A strict-correlation bound on the ground state of six electrons hopping on 7 sites of a triangular lattice

A finite lattice model has six spin-½ electrons, at most two per site. Along two unit vectors at 60°, the sites are A (2,0), B (1,1), C (2,1), D (3,1), E (0,2), F (1,2), G (2,2):

    A
   B C D
  E F G

The Coulomb pair energy 60/r is rounded to w = 60, 35, 30, 23 at squared distances r² = 1, 3, 4, 7. A pair on one site has w = 180. An attraction −w to each of A, C and D (−180 on the site itself) gives the rounded site energies v = A −275, B −150, C −300, D −275, E −88, F −130, G −150. With n_i counting the particles on site i, the Hamiltonian is Ĥ = T + Σ v_i n_i + W, where W is the total repulsion and T hops with amplitude −t = −3 along the bonds AB, AC, BC, BE, BF, CD, CF, CG, DG, EF, FG. E₀ is its lowest eigenvalue.

Bounds are rounded outwards (lower ones down, upper ones up). Gaps come from the printed numbers.

The pair energies are
    A   B   C   D   E   F   G
A 180  60  60  35  30  35  30
B     180  60  30  60  60  35
C         180  60  35  60  60
D             180  23  35  60
E                 180  60  30
F                     180  60
G                         180

Upper bounds. Without hopping, the best configuration (list of occupied sites) is AACDDE, with repulsion 881 and site energy −1488, so E₀ ≤ −607. A trial vector from diagonalizing 1225 states of least |S_z| gives E₀ ≤ −612.72, with ⟨n⟩ = A 1.97, B 0.03, C 1.02, D 1.62, E 0.97, F 0.03, G 0.36. Gaps are relative to the 5.72 that hopping gains.

Lower bounds. For any potential u, Ĥ = (T + Σ (v_i + u_i) n_i) + (W − Σ u_i n_i). The first part describes free fermions, and is at least the sum of its lowest filled levels, which are rounded down here. The second is classical, and is at least its minimum over the 357 configurations.
1. Take u = 0. The filled levels sum to −2·300.91 − 2·275.08 − 2·274.35 = −1700.68. The classical minimum is 643, at ABDEFG. So E₀ ≥ −1057.68 (gap 7779%).
2. Take u = −v, which leaves bare hopping. The filled levels sum to −2·10.34 − 2·3.84 − 2·1.86 = −32.08. The classical minimum is 881 − 1488 = −607, at AACDDE. So E₀ ≥ −639.08 (gap 461%).
3. Take the mean field of the trial occupations, Σ_{j≠i} w_ij ⟨n_j⟩ + 90⟨n_i⟩, rounded and shifted: u = (104, 69, 132, 88, 0, 37, 48). The filled levels sum to −2·187.63 − 2·172.93 − 2·166.03 = −1053.18. The classical minimum is 668 − 441 = 227, at ABCDEG. So E₀ ≥ −826.18 (gap 3732%).
4. Maximize over u, which is Kohn–Sham theory with the strictly correlated functional, and round: u = (179, 75, 208, 183, 0, 58, 60). The filled levels sum to −2·99.87 − 2·95.52 − 2·89.75 = −570.28. The classical minimum is 881 − 932 = −51, at AACDDE (tied with AACDEG and ABCDDF). So E₀ ≥ −621.28 (gap 150%).

Before u is rounded, mixtures of the free ground states and of the classical minima share one density, A 1.86, B 0.14, C 1.00, D 1.40, E 0.86, F 0.14, G 0.60 (uncertified). The determinant of the filled levels is itself a trial state, with energy at most −510.7, which is worse than not hopping at all. The gap of 8.56 has two sources: the trial vector lies 7.21 above step 4's sum of levels and 1.35 above its classical minimum. Eight of the vector's likeliest configurations are
configuration | repulsion W | Σu | W − Σu above its minimum | probability
AACDDE | 881 | 932 | 0 | 0.576
AACDEG | 758 | 809 | 0 | 0.347
AACDDF | 940 | 990 | 1 | 0.018
ABCDDE | 781 | 828 | 4 | 0.016
AACCDE | 943 | 957 | 37 | 0.0093
ACCDDE | 936 | 961 | 26 | 0.0070
ABCDEG | 668 | 705 | 14 | 0.0058
AABCDD | 980 | 1007 | 24 | 0.0051

Changing the hopping, with u optimized anew and each gap relative to that hopping's gain:
t | E₀ ≥, with u = 0 | E₀ ≥, best u | E₀ ≤ | gap
1 | −1057.1 | −609.71 | −607.99 | 174%
3 | −1057.7 | −621.28 | −612.72 | 150%
10 | −1064.0 | −678.83 | −644.27 | 93%
30 | −1116.6 | −867.59 | −792.61 | 40%
100 | −1676.2 | −1587.67 | −1471.17 | 13%